Boundary terms in a cluster bound for the t–J–V model on the ladder with unequal legs at n = 3/4

Spin-½ electrons move on an infinite one-dimensional lattice with sites A and B in each cell, and the operators c are projected so that no site is doubly occupied. Each cell's bonds, with the far end's cell offset in brackets, are of three types:
  α (one leg): A–A(1), with t = 1, V = 2, J = 1.5
  β (the other leg): B–B(1), with t = 0.5, V = 1, J = 0.38
  γ (rungs): A–B, with t = 1, V = 2, J = 1.5
Each site has three bonds.

  H = Σ_bonds [−t T_ij + V n_i n_j + J(S_i·S_j − (1/4) n_i n_j)],

with T_ij = Σ_σ (c†_iσ c_jσ + h.c.), n_i = n_i↑ + n_i↓ and S_i the spin at i. There are n = 3/4 electrons per site, or 3/2 per cell, and e is the ground-state energy per site.

Take the cluster A0 B0 A1 B1 A2, with sites numbered 1 to 5 in that order. Sites are named by position, so B1 is site B of cell 1. Which equalities between the means of equivalent operators raise its lower bound on e most, once the weights of H's own terms are optimized?

Bounds are rounded outwards (lower ones down, upper ones up). Gaps and percentages come from the printed numbers.

Averaging a ground state over the lattice's symmetries keeps its energy and gives equivalent terms equal means. So if a cluster operator h has the same total coefficient, for each type of term, as one cell of H − μ Σ n_i, then 2e − 1.5μ = ⟨h⟩, which is at least the lowest level λ of h over all sectors of particle number and Sᶻ. Each bound has its own best μ, and a cluster's means refer to a mixture of the lowest states of h with the right density. The cluster has the bonds α 13 35, β 24, γ 12 34. Equal weights give
  h = −0.5(T_12 + T_13 + T_24 + T_34 + T_35) + 0.75(S_1·S_2 + S_1·S_3 + S_3·S_4 + S_3·S_5) + 0.8125(n_1 n_2 + n_1 n_3 + n_3 n_4 + n_3 n_5) + 0.38 S_2·S_4 + 0.905 n_2 n_4 − μ[(1/3)(n_1 + n_3 + n_5) + 0.5(n_2 + n_4)],
and e ≥ 0.0068 at μ ≈ 3.52. The largest sector has 30 states. Some of the means that should agree are (uncertified)
  T_13 0.471, T_35 0.496;
  S_1·S_3 −0.025, S_3·S_5 −0.096;
  n_1 n_3 0.156, n_3 n_5 0.187;
  T_12 0.244, T_34 0.536;
  S_1·S_2 −0.459, S_3·S_4 −0.043;
  n_1 n_2 0.671, n_3 n_4 0.145;
  n_1 0.811, n_3 0.273, n_5 0.913;
  n_2 0.844, n_4 0.825.
The optimized weights, at μ = 3.76, round to
  h = −0.72 T_13 − 0.28 T_35 − 0.5 T_24 − 0.48 T_12 − 0.52 T_34 + 1.31 S_1·S_3 + 0.19 S_3·S_5 + 0.38 S_2·S_4 + 0.64 S_1·S_2 + 0.86 S_3·S_4 + 1.27 n_1 n_3 + 0.355 n_3 n_5 + 0.905 n_2 n_4 + 0.83 n_1 n_2 + 0.795 n_3 n_4 − 1.54 n_1 − 1.89 n_3 − 0.33 n_5 − 1.88 n_2 − 1.88 n_4.
With 0, 1, 2, … electrons the lowest levels are about 0.00, −2.93, −5.06, −5.290, −5.286, −4.97. The proved minimum gives e ≥ [−5.2897 + 3.76 × 1.5]/2 ≥ 0.1751. A separate certificate, not shown, has less rounded coefficients, and its own minimum over all particle numbers gives 0.1764.

Upper bounds come from trial states. Uncorrelated sites, filled at random, have energy about 1.1686. A Fermi sea with one fixed spin direction on each site in a doubled cell (a net spin of 0.12 per site, densities that differ by up to 0.64 on equivalent sites) gives e ≤ 0.4979. Matrix-product states of bond dimension 16, 40 and 100 give e ≤ 0.2790, 0.2748 and 0.2737. A gap is the distance from a lower bound to 0.2737, relative to the energy 1.1686 − 0.2737 = 0.8949 gained over the uncorrelated sites.

If operators F and G are equivalent in the lattice, a multiple of F − G may be added to h, and the best one forces ⟨F⟩ = ⟨G⟩. We write S_ij = ½ c†_i σ c_j + h.c. (σ being the Pauli matrices). For the five types of operator whose means disagree most, among simple ones on up to three orbitals, imposing just the most violated relation gives
  S_2·S_13 − S_4·S_35, with mean 0.139: e ≥ 0.1917;
  S_2·S_3 − S_4·S_5, with mean 0.116: e ≥ 0.1889;
  n_5 S_1·S_4 − n_1 S_4·S_5, with mean 0.082: e ≥ 0.1808;
  n_5 S_3·S_4 − n_3 S_1·S_2, with mean 0.075: e ≥ 0.1907;
  T_14 − T_45, with mean 0.054: e ≥ 0.1767.
Each step below makes such trials and keeps the best, reoptimizing all coefficients. An arrow is a translation, and ~ another symmetry.
step | F | G | their sites | ⟨F⟩, ⟨G⟩ before | both after | lower bound | its rise as a share of the starting gap
1 | S_2·S_13 | S_4·S_35 | B0 A0 A1 → B1 A1 A2 | −0.085, −0.224 | −0.144 | 0.1917 | 16%
2 | S_1·S_23 | S_3·S_45 | A0 B0 A1 → A1 B1 A2 | −0.089, −0.152 | −0.100 | 0.1957 | 4.1%
3 | n_1 T_23 | n_3 T_45 | A0 B0 A1 → A1 B1 A2 | 0.066, −0.016 | 0.001 | 0.2000 | 4.4%
4 | T_14 | T_23 | A0 B1 ~ B0 A1 | 0.163, 0.041 | 0.078 | 0.2014 | 1.4%
5 | n_3 S_2·S_4 | n_1 S_2·S_4 | A1 B0 B1 ~ A0 B0 B1 | −0.181, −0.220 | −0.218 | 0.2035 | 2.2%
6 | S_4·S_5 | S_1·S_4 | B1 A2 ~ A0 B1 | 0.039, 0.002 | 0.016 | 0.2048 | 1.3%
7 | n_5 S_1·S_3 | n_1 S_3·S_5 | A2 A0 A1 ~ A0 A1 A2 | −0.006, −0.021 | −0.013 | 0.2073 | 2.6%
8 | n_3 T_45 | n_3 T_14 | A1 B1 A2 ~ A1 A0 B1 | 0.053, 0.041 | 0.030 | 0.2083 | 1.0%
9 | S_5·S_34 | S_1·S_34 | A2 A1 B1 ~ A0 A1 B1 | −0.028, −0.048 | −0.040 | 0.2092 | 0.9%
10 | n_3 T_12 | n_1 T_34 | A1 A0 B0 ~ A0 A1 B1 | 0.233, 0.222 | 0.233 | 0.2095 | 0.3%
11 | n_1 S_3·S_4 | n_3 S_1·S_2 | A0 A1 B1 ~ A1 A0 B0 | −0.086, −0.097 | −0.093 | 0.2105 | 1.0%
12 | S_2·S_14 | S_4·S_23 | B0 A0 B1 ~ B1 B0 A1 | −0.026, −0.038 | −0.030 | 0.2107 | 0.2%

At step 3 the largest mismatch, 0.097 between T_14 and T_45, would have gained 0.0012, against 0.0043 for the one kept.

Optimizing the weights of H's terms imposes 9 relations and gives 0.1764. Whole families add to that:
family | more relations | lower bound | share of that gap closed
+ S_k·S_ij | 11 | 0.2005 | 25%
+ n_k S_i·S_j | 11 | 0.1994 | 24%
+ S_i·S_j | 2 | 0.1891 | 13%
+ n_k T_ij | 11 | 0.1872 | 11%
+ n_i n_j | 2 | 0.1826 | 6.4%
+ n_k n_i n_j | 3 | 0.1826 | 6.4%
+ T_ij | 2 | 0.1769 | 0.5%
+ the families on up to two orbitals together | 6 | 0.1924 | 16%
+ the families on up to three orbitals together | 42 | 0.2123 | 37%
The single families' largest mismatches at the optimized weights are S_2·S_13 −0.085 against S_4·S_35 −0.224; n_5 S_1·S_4 0.0003 against n_1 S_4·S_5 −0.081; S_2·S_3 0.033 against S_4·S_5 −0.083; n_2 T_14 0.102 against n_4 T_23 0.054; n_2 n_3 0.558 against n_4 n_5 0.520; n_1 n_2 n_3 0.239 against n_3 n_4 n_5 0.201; T_14 0.138 against T_45 0.084.
The last row took 0.3 s from a warm start, and the twelve chosen relations reach 96% of its gain over their starting point.

The gap 0.0614 of the best bound splits among the terms of H by the difference of their uncertified means:
term | coefficient per site | mean in the bound | in the best trial state | part of the gap
T_ij on α bonds | −0.5 | 0.560 | 0.442 | 0.059
S_i·S_j on α bonds | 0.75 | −0.148 | −0.055 | 0.070
n_i n_j on α bonds | 0.8125 | 0.326 | 0.305 | −0.017
T_ij on β bonds | −0.25 | 0.204 | 0.102 | 0.026
S_i·S_j on β bonds | 0.19 | −0.275 | −0.021 | 0.048
n_i n_j on β bonds | 0.4525 | 0.709 | 0.753 | 0.020
T_ij on γ bonds | −0.5 | 0.291 | 0.376 | −0.043
S_i·S_j on γ bonds | 0.75 | −0.214 | −0.337 | −0.092
n_i n_j on γ bonds | 0.8125 | 0.526 | 0.514 | −0.010

Result: 0.2123 ≤ e ≤ 0.2737, a gap of 6.9%. The lower bound comes from adding the families on up to three orbitals together, by a separate certificate that is not shown. The best mean-field energy found, 0.4979, is too high by 0.2242 to 0.2856.